The saturation field of the spin-½ Heisenberg orthogonal-dimer chain

Each cell n ∈ ℤ has spins aₙ, bₙ, cₙ and dₙ of length ½ (ħ = 1), and

H = H₀ − h Sᶻ_total, with H₀ = Σₙ [aₙ·bₙ + aₙ·cₙ + bₙ·dₙ + cₙ·dₙ + 0.5 (bₙ·cₙ + dₙ·aₙ₊₁)].

Bracket h_sat, the least h at which the polarized state is a ground state.

Upper bounds are rounded up.

The polarized state has ⟨H₀⟩ = 4 × 1/4 + 2 × 0.5 × 1/4 = 1.25 per cell. A magnon (one spin lowered by a step) of momentum k costs an eigenvalue of h + T, where the Hermitian matrix T has

T_aa = −1.25, T_bb = −1.25, T_cc = −1.25, T_dd = −1.25, T_ab = 0.5, T_ac = 0.5, T_ad = 0.25 e^(−ik), T_bc = 0.25, T_bd = 0.5, T_cd = 0.5.

With u = cos k, det(h + T) = (h − 1.5)(h³ − 3.5h² + 3h + 0.25u − 0.25). This is h(h − 2)(h − 1.5)² at k = 0 and (h − 1)(h − 1.5)(h² − 2.5h + 0.5) at k = π. Over all k, the largest root in h occurs at k = π. Below it a magnon lowers the energy, so h_sat ≥ h₁ = (5 + √17)/4 ≈ 2.280776.

For each spin let ν = ½ − Sᶻ and β = S⁺. Then, summing the quadratic form over sites, H = const + β†(h + T)β + V, with

V = Σₙ [ν(aₙ)ν(bₙ) + ν(aₙ)ν(cₙ) + ν(bₙ)ν(dₙ) + ν(cₙ)ν(dₙ) + 0.5 [ν(bₙ)ν(cₙ) + ν(dₙ)ν(aₙ₊₁)]].

Every part is nonnegative at h₁, so h_sat = h₁ exactly.

For comparison, H is the sum of the translates of

K = a₁·b₁ + a₁·c₁ + b₁·d₁ + c₁·d₁ + (1/2) (b₁·c₁ + d₁·a₂) − h[(1/2) (aᶻ₁ + aᶻ₂) + bᶻ₁ + cᶻ₁ + dᶻ₁],

whose polarized state lies below all its states with 1, 2, 3 and 4 magnons beyond h ≈ 2.7271, 2.003, 1.427 and 0.677 respectively (no larger number needs more than the highest of these), so h_sat ≤ 2.728. Adding to K the best terms that cancel between translates gives 2.28078.

With coupling g on bₙ·cₙ + dₙ·aₙ₊₁, the cluster a₁…c₂ confirms each h₁ as h_sat to 0.00001:

g | h₁ | reached at
−0.5 | 2 | k = 0
0.25 | (9 + √65)/8 ≈ 2.1328 | k = π
0.75 | (11 + √73)/8 ≈ 2.4430 | k = π
1 | (3 + √5)/2 ≈ 2.6180 | k = π
1.5 | 3 | k = π
2 | 2 + √2 ≈ 3.4142 | k = π